Temple's bound with a proved gap for a 12-site piece of the triangular lattice in the Hubbard model

The sites, with one orbital each, lie on a triangular grid:

 1   2   3   4
   5   6   7   8
     9  10  11
          12

The 23 nearest-neighbour bonds are 1–2–3–4, 5–6–7–8, 9–10–11–12, 1–5, 2–5, 2–6, 3–6, 3–7, 4–7, 4–8, 5–9, 6–9, 6–10, 7–10, 7–11, 8–11 and 10–12. The Hamiltonian is H = −t Σ hᵢⱼ + U Σ nᵢ↑nᵢ↓, where hᵢⱼ = Σσ (c†ᵢσ cⱼσ + h.c.) hops along a bond. Here t = −1 and U = 4, so energies are in units of |t|.

With three electrons and total spin 1/2, this finite lattice model has 572 multiplets, with energies E₀ ≤ E₁ ≤ …. We bound E₀ from both sides, using only products of the Hamiltonian with vectors.

Bounds are rounded outwards: lower ones (including Temple's ρ) down, and upper ones (the mean energies) up. Differences and percentages come from the printed numbers.

Temple's inequality says that a state with mean energy m and variance σ² gives E₀ ≥ m − σ²/(ρ − m), provided that m < ρ ≤ E₁. It follows from ⟨(H − E₀)(H − ρ)⟩ ≥ 0. A Ritz value for E₁ is an upper bound, so it can't serve as ρ. But the repulsion is positive, so no level Eⱼ falls as U grows, and at U = 0 all are known. The one-electron levels are −2.210, −2.109, −1.714, −1.400, −1.291, −0.758, −0.458, 0.367, 0.850, 1.814, 2.644 and 4.264. Listing their occupations from the lowest up, the free doublets begin:

level | occupations | energy
E₀ | 21 | −6.529
E₁ | 12 | −6.428
E₂ | 201 | −6.134
E₃–E₄ | 111 | −6.033
E₅ | 021 | −5.932

The free E₁ gives ρ = −6.429, but at U = 4 the best trial state has m = −6.186007, which is above it. So start from E₃ ≥ −6.033 and raise U in steps, with the start and the steps planned from the numerical low spectrum up to the final U. Eⱼ ≥ x means that at most j levels lie below x, so finding i of them in a window under x leaves at most j − i below the window, there and at all larger U. Residuals verify each value to 10⁻⁴ (0.01 s in all, without the planning).

U | known | eigenvalues found below that | conclusion
0.5 | E₃ ≥ −6.033 | −6.0394 | E₂ ≥ −6.040
2.8 | E₂ ≥ −6.040 | −6.0438 | E₁ ≥ −6.044

So ρ = −6.044 is valid at U = 4, whereas such a chain from E₂ is estimated to end near −6.14. The trial states are Lanczos vectors grown from the free ground doublet, which has Σ⟨nᵢ↑nᵢ↓⟩ = 0.00009 + 0.00842 + 0.03002 + 0.00310 + 0.01784 + 0.01021 + 0.04082 + 0.00694 + 0.01186 + 0.06438 + 0.00255 + 0.00149 = 0.19772, and so m ≈ −6.529 + 4×0.19772. The tridiagonal matrix begins with −5.74, 1.74, 1.38, 2.69, 1.21 on its diagonal and 1.59, 3.19, 4.40, 3.17 beside it. Lehmann's bound is Temple's for the vector of the same Krylov space that makes it highest. Widths are shares of the 0.448 that m gains in all.

Lanczos steps | m ≥ E₀ | σ² | ρ − m | Temple | width | Lehmann | width
0 | −5.738 | 2.54 | −0.306 | no bound | – | no bound | –
1 | −6.06322 | 0.408 | 0.01922 | −27.3 | 4740% | −26.5 | 4562%
2 | −6.1278 | 0.196 | 0.0838 | −8.47 | 523% | −7.78 | 369%
3 | −6.161 | 0.0564 | 0.117 | −6.65 | 109% | −6.51 | 78%
4 | −6.170 | 0.0321 | 0.126 | −6.43 | 58% | −6.32 | 33%
6 | −6.1791 | 0.01227 | 0.1351 | −6.270 | 20% | −6.215 | 8.0%
8 | −6.182 | 0.00435 | 0.138 | −6.214 | 7.1% | −6.195 | 2.9%
10 | −6.1838 | 0.00244 | 0.1398 | −6.202 | 4.1% | −6.1890 | 1.2%
12 | −6.1849 | 0.00201 | 0.1409 | −6.200 | 3.4% | −6.1875 | 0.58%
15 | −6.185699 | 0.000525 | 0.141699 | −6.1895 | 0.85% | −6.18652 | 0.18%
20 | −6.185987 | 0.000056 | 0.141987 | −6.18639 | 0.090% | −6.18611 | 0.027%
25 | −6.186007 | 0.0000013 | 0.142007 | −6.186017 | 0.0022% | −6.186013 | 0.0013%

Taking E₀ ≈ −6.186007, after six steps the upper bound is off by 0.0069 and Temple's by 0.084. The inequality allows the admixed states to sit at ρ, 0.142 above E₀, while their typical excitation energy σ²/(m − E₀) is 0.01227/0.0069 ≈ 1.8. The numerical E₁ ≈ −5.982 in place of ρ would narrow Temple's last bracket by a factor of 1.44. Temple's last bound is −6.186017, and Lehmann's best gives −6.186013 ≤ E₀ ≤ −6.186007. This doublet is nondegenerate, with the next at least 0.142007 higher.